Temple's bound for H₈⁷⁺ as a piece of the simple cubic lattice

Nuclei 1–8, each of charge 1, are fixed at (0,0,1), (0,1,1), (0,2,1), (1,0,1), (1,1,0), (1,1,1), (1,2,1) and (2,1,1), in units of 2.5. An electron in ℝ³, at distances r₁, …, r₈ from them, has H = −½Δ − 1/r₁ − … − 1/r₈ in atomic units. We enclose its ground energy E from a trial function's mean ⟨H⟩ and variance σ².

Bounds are rounded outwards (lower ones down, upper ones up), and gaps come from the printed numbers. Each basis's ⟨H⟩ and Eckart's numerator are rounded up, and ρ and Eckart's denominator down.

The point group Cs makes the sites within {1,3} and {4,7} equivalent. The distances, which the sums use unrounded, are
site | to 1 | to 2 | to 3 | to 4 | to 5 | to 6 | to 7 | to 8 | others' charge/distance, summed | ⟨H⟩ in its 1s orbital
1 | 0 | 2.5 | 5 | 2.5 | 4.33 | 3.54 | 5.59 | 5.59 | 1.87 | −2.35
2 | 2.5 | 0 | 2.5 | 3.54 | 3.54 | 2.5 | 3.54 | 5 | 2.25 | −2.72
4 | 2.5 | 3.54 | 5.59 | 0 | 3.54 | 2.5 | 5 | 3.54 | 2.03 | −2.51
5 | 4.33 | 3.54 | 4.33 | 3.54 | 0 | 2.5 | 3.54 | 3.54 | 1.99 | −2.48
6 | 3.54 | 2.5 | 3.54 | 2.5 | 2.5 | 0 | 2.5 | 2.5 | 2.57 | −3.02
8 | 5.59 | 5 | 5.59 | 3.54 | 3.54 | 2.5 | 3.54 | 0 | 1.81 | −2.29

The ground state has no node, so the group leaves it unchanged, and all trial functions below are invariant too. If ρ is at most the next level of that symmetry, then ⟨(H−E)(H−ρ)⟩ ≥ 0, so E ≥ ⟨H⟩ − σ²/(ρ − ⟨H⟩) once ⟨H⟩ < ρ. Birman–Schwinger with N Sturmian shells on each of the 8 sites and a bounded tail certifies these floors under the first three such levels:
N | lowest | second | third | time
2 | −5.58 | −5.57 | −5.56 | 40 ms
4 | −3.32 | −3.10 | −3.01 | 70 ms
6 | −3.15 | −2.75 | −2.54 | 0.2 s
8 | −3.13 | −2.71 | −2.49 | 2.2 s
9 | −3.118 | −2.700 | −2.474 | 3.2 s
So take ρ = −2.7.

As a first trial function u, add up
e^(−rᵢ²) for i = 1,3;
3e^(−r₂²);
−e^(−0.12rᵢ²) + 2e^(−rᵢ²) for i = 4,7;
e^(−r₅²);
4e^(−0.12r₆²) + 10e^(−r₆²);
−e^(−0.12r₈²) + e^(−r₈²).
With T = −½Δ and V = T − H, normalized u has ⟨T⟩ = 0.620, ⟨V⟩ = 3.612, ‖Tu‖² = 1.167, 2⟨Tu,Vu⟩ = 5.748 and ⟨V²⟩ = 14.171. So ⟨H⟩ is in [−2.992, −2.991] and σ² = ‖Hu‖² − ⟨H⟩² ≈ 1.167 − 5.748 + 14.171 − 8.951, from unrounded integrals, is at most 0.639, which gives E ≥ −2.992 − 0.639/0.291 ≥ −5.19.

Now give each site Gaussians with exponents 0.025×2.5ʲ, j = 0–31 for s, 1–10 for p, 1–6 for d and 2–4 for f, and keep their combinations of that symmetry; the interval integrals take 49 s. Temple uses the Ritz vector, and Lehmann's bound is Temple's maximized over the basis, which grows in j or in angular momentum, whichever gives the smaller σ². The split is the percentage of σ² within 0.12 of a site, from 0.12 to 1.2, and beyond 1.2 (uncertified).
basis | size | ⟨H⟩ | σ² ≤ | split | Temple | Lehmann | its gap/(−E)
s, j≤3 | 24 | −3.036 | 0.390 | 36/52/12 | −4.20 | −4.11 | 35%
s, j≤6 | 42 | −3.084 | 0.262 | 75/17/8 | −3.77 | −3.67 | 19%
s, j≤10 | 66 | −3.086 | 0.0841 | 54/21/25 | −3.31 | −3.28 | 6.2%
s, j≤15 | 96 | −3.0865 | 0.0442 | 13/39/48 | −3.201 | −3.176 | 2.9%
sp, j≤15 | 236 | −3.1088 | 0.00703 | 63/15/22 | −3.126 | −3.125 | 0.52%
sp, j≤20 | 266 | −3.10886 | 0.00317 | 17/34/49 | −3.1167 | −3.1150 | 0.20%
spd, j≤20 | 398 | −3.10953 | 0.000684 | 65/14/21 | −3.1113 | −3.1112 | 0.054%
spd, j≤25 | 428 | −3.109532 | 0.000288 | 18/32/50 | −3.11024 | −3.11015 | 0.020%
spdf, j≤25 | 518 | −3.109566 | 8.20×10⁻⁵ | 57/21/22 | −3.10977 | −3.10975 | 0.0059%
spdf, j≤31 | 554 | −3.1095668 | 3.96×10⁻⁵ | 12/42/46 | −3.109664 | −3.109644 | 0.0025%
In the last row Temple's bound is 3.96×10⁻⁵/0.410 ≈ 9.7×10⁻⁵ under ⟨H⟩, and beats the Sturmian floor −3.118.

Raising the top exponent from 6.1 to 238 divides σ² by 3.1 and lifts Temple's bound by 0.46, while the unrounded ⟨H⟩ moves by 0.002. A missing cusp costs variance in proportion to (charge × ψ)² at the site. The best ψ has |ψ| = 0.057 at {1,3}, |ψ| = 0.21 at {2}, |ψ| = 0.12 at {4,7}, |ψ| = 0.12 at {5}, |ψ| = 0.53 at {6} and |ψ| = 0.063 at {8}, which, counting every site, predicts shares of 2%, 12%, 7%, 4%, 74% and 1% (rounded to total 100%); within 0.12 of the sites, the row s, j≤6 has 2%, 11%, 7%, 3%, 76% and 1% (rounded to total 100%).

Leaving out some of the 554 functions moves the two unrounded bounds as follows:
left out | ⟨H⟩ rises by | Lehmann falls by
j>10 | 6.6×10⁻⁶ | 0.094
exponents up to 0.0625 | 5.2×10⁻⁷ | 9.0×10⁻⁶
p | 0.0014 | 0.016
d | 0.00034 | 0.0028
f | 3.5×10⁻⁵ | 0.00040
those on {1,3} | 0.0010 | 0.0018
those on {2} | 0.0052 | 0.0040
those on {4,7} | 0.0036 | 0.021
those on {5} | 0.0018 | 0.0076
those on {6} | 0.031 | 0.069
those on {8} | 0.00047 | 0.0020

The second level's floor from N = 2, −5.57, is under E itself and can't serve as ρ. With ρ = −3.1 from N = 4, Temple's last gap would be 0.0041 in place of 9.7×10⁻⁵. Lehmann's method with two levels under ρ = −2.48 gives E ≥ −3.109617. Its floor for the second level of this symmetry, with the second Ritz value, puts that level in [−2.68562, −2.68547], which is [0.42394, 0.42415] above E. By Eckart's inequality, at most (⟨H⟩ − E)/(ρ − E) ≤ 5.1×10⁻⁵/0.409 ≤ 0.00013 of the last Ritz vector's squared norm lies outside the true state. Altogether −3.109617 ≤ E ≤ −3.1095668.